Rydberg blockade on a 16-site patch of the triangular lattice, at detuning Δ = 6

16 atoms sit on a triangular grid of spacing 1 (dots are empty):
   1   2   3   .   .
 4   5   6   7   8
   9  10  11  12  13
 .   .  14  15  16
A radius of 1.3 blockades 33 pairs. No such pair may be doubly excited. In units of half the Rabi frequency, H = −Σ σˣᵢ − Δk on the allowed configurations, where k counts excited atoms and Δ = 6. Bound the lowest energy E₀.

Bounds, including those on Hψ/ψ, ⟨k⟩ and the cliques' levels, are rounded outwards (lower ones down, upper ones up) unless marked ≈. Widths come from the printed bounds.

Keeping the blockade only inside the cliques {1,4}, {2,3,6}, {5,9,10}, {7,8,12}, {11,14,15}, {13,16} enlarges the space, which can only lower the energy. Each clique is then a superatom whose drive grows as √size, with lowest level −(6 + √(36 + 4×3))/2 > −6.465 and −(6 + √(36 + 4×2))/2 > −6.317, so E₀ ≥ −4×6.465 − 2×6.317 = −38.494.

Off-diagonal elements are ≤ 0, so E₀ ≥ min Hψ/ψ for any ψ > 0 (Barta). The N(k) configurations with k excitations leave at most F(k) atoms free to be excited. Take ψ = 2.4ᵏ. Then Hψ/ψ (last column) is lowest for an excited set that leaves the most free:
k | N | such a set | its free atoms | F | −k/2.4 − 6k − 2.4F ≥
0 | 1 | {} | {1…16} | 16 | −38.4
1 | 16 | {1} | {3,6…16} | 12 | −35.22
2 | 87 | {1,9} | {3,6,7,8,11…16} | 10 | −36.84
3 | 196 | {1,3,9} | {8,11…16} | 7 | −36.05
4 | 182 | {1,3,8,9} | {11,14,15,16} | 4 | −35.27
5 | 58 | {1,3,8,9,16} | {11,14} | 2 | −36.89
6 | 4 | {1,3,8,9,11,16} | {} | 0 | −38.5
So this ψ gives E₀ ≥ −38.50. From above, ψ = 14ᵏ weights the rows by N×196ᵏ, mostly k = 5 (6.9%) and k = 6 (93.0%). The unrounded weights give ⟨k⟩ ≥ 5.9289, so E₀ ≤ −(6 + 2/14)⟨k⟩ ≤ −36.42.

Now let ψ be any function of k. Barta gives E₀ ≥ −37.91 if every ratio r(k) = ψ(k+1)/ψ(k) has F(k)r(k) ≤ 37.91 − 6k − k/r(k−1). Rounding each down:
  r(0) = 37.91/16 → 2.369
  r(1) = (37.91 − 6 − 1/2.369)/12 → 2.623
  r(2) = (37.91 − 12 − 2/2.623)/10 → 2.514
  r(3) = (37.91 − 18 − 3/2.514)/7 → 2.673
  r(4) = (37.91 − 24 − 4/2.673)/4 → 3.103
  r(5) = (37.91 − 30 − 5/3.103)/2 → 3.149
and finally 37.91 − 36 − 6/3.149 ≈ 0.0046 ≥ 0. This is a tridiagonal eigenproblem with squared off-diagonals (k+1)F(k) = 16, 24, 30, 28, 20, 12. Rayleigh's upper bound replaces F(k) by its mean (k+1)N(k+1)/N(k), giving 16, 2²×87/16 ≈ 21.8, 3²×196/87 ≈ 20.3, 4²×182/196 ≈ 14.9, 5²×58/182 ≈ 7.97, 6²×4/58 ≈ 2.48.

Or each excited atom brings its own factor:
atoms | neighbours | factor | true occupation ≈
1, 16 | 1: {2,4,5} | 3.13 | 0.97
3, 14 | 3: {2,6,7} | 2.22 | 0.72
4, 13 | 4: {1,5,9} | 2.75 | <0.0001
8, 9 | 8: {7,12,13} | 3.13 | 0.97
2, 15 | 2: {1,3,5,6} | 2.75 | <0.0001
7, 10 | 7: {3,6,8,11,12} | 2.75 | <0.0001
5, 12 | 5: {1,2,4,6,9,10} | 0.15 | <0.0001
6, 11 | 6: {2,3,5,7,10,11} | 2.22 | 0.24
Of the 544 configurations, none is worse than the first of these three:
  {3,5,12,14} excited, none free: −24 − 2/2.22 − 2/0.15 ≥ −38.235
  {1,6,9,12,14} excited, none free: −30 − 2/3.13 − 2/2.22 − 1/0.15 ≥ −38.207
  {1,3,9,12,14} excited, none free: −30 − 2/3.13 − 2/2.22 − 1/0.15 ≥ −38.207
So E₀ ≥ −38.235, against −38.50 with one factor.

Barta's and Rayleigh's bounds, each optimized separately, with parameters counted after symmetry and widths relative to the 1.1946 that driving provably gains below −36:
  ψ(k), from the two tridiagonal eigenvalues (6 parameters): [−37.9064, −36.4321], 123%
  a factor per excited atom (8 parameters): [−38.1813, −37.1773], 84%
  × a function of k (13 parameters): [−37.3613, −37.1774], 15%
  × a factor per free atom (21 parameters, 0.2 s): [−37.2030, −37.1941], 0.75%
  × pair factors at distance 2 in the blockade graph (37 parameters, 0.3 s): [−37.1993, −37.1941], 0.44%
  eigenvector (all 544 configurations): [−37.1947, −37.1946]

With 37 parameters, the ψ found by minimizing ⟨H⟩ has min Hψ/ψ ≈ −40.90, while Barta's best ψ has ⟨H⟩ ≈ −37.1936.

Eigenvectors also give E₀ ≥ −35.7432 at Δ = 5.75 and −38.6497 at 6.25. By concavity in Δ, the ground state's ⟨k⟩ lies between 4(37.1946 − 35.7432) = 5.8056 and 4(38.6497 − 37.1946) = 5.8204. So a measurement finds one of the 4 maximum independent sets with probability ≥ ⟨k⟩ − 5 ≥ 0.8056 (numerically 0.83).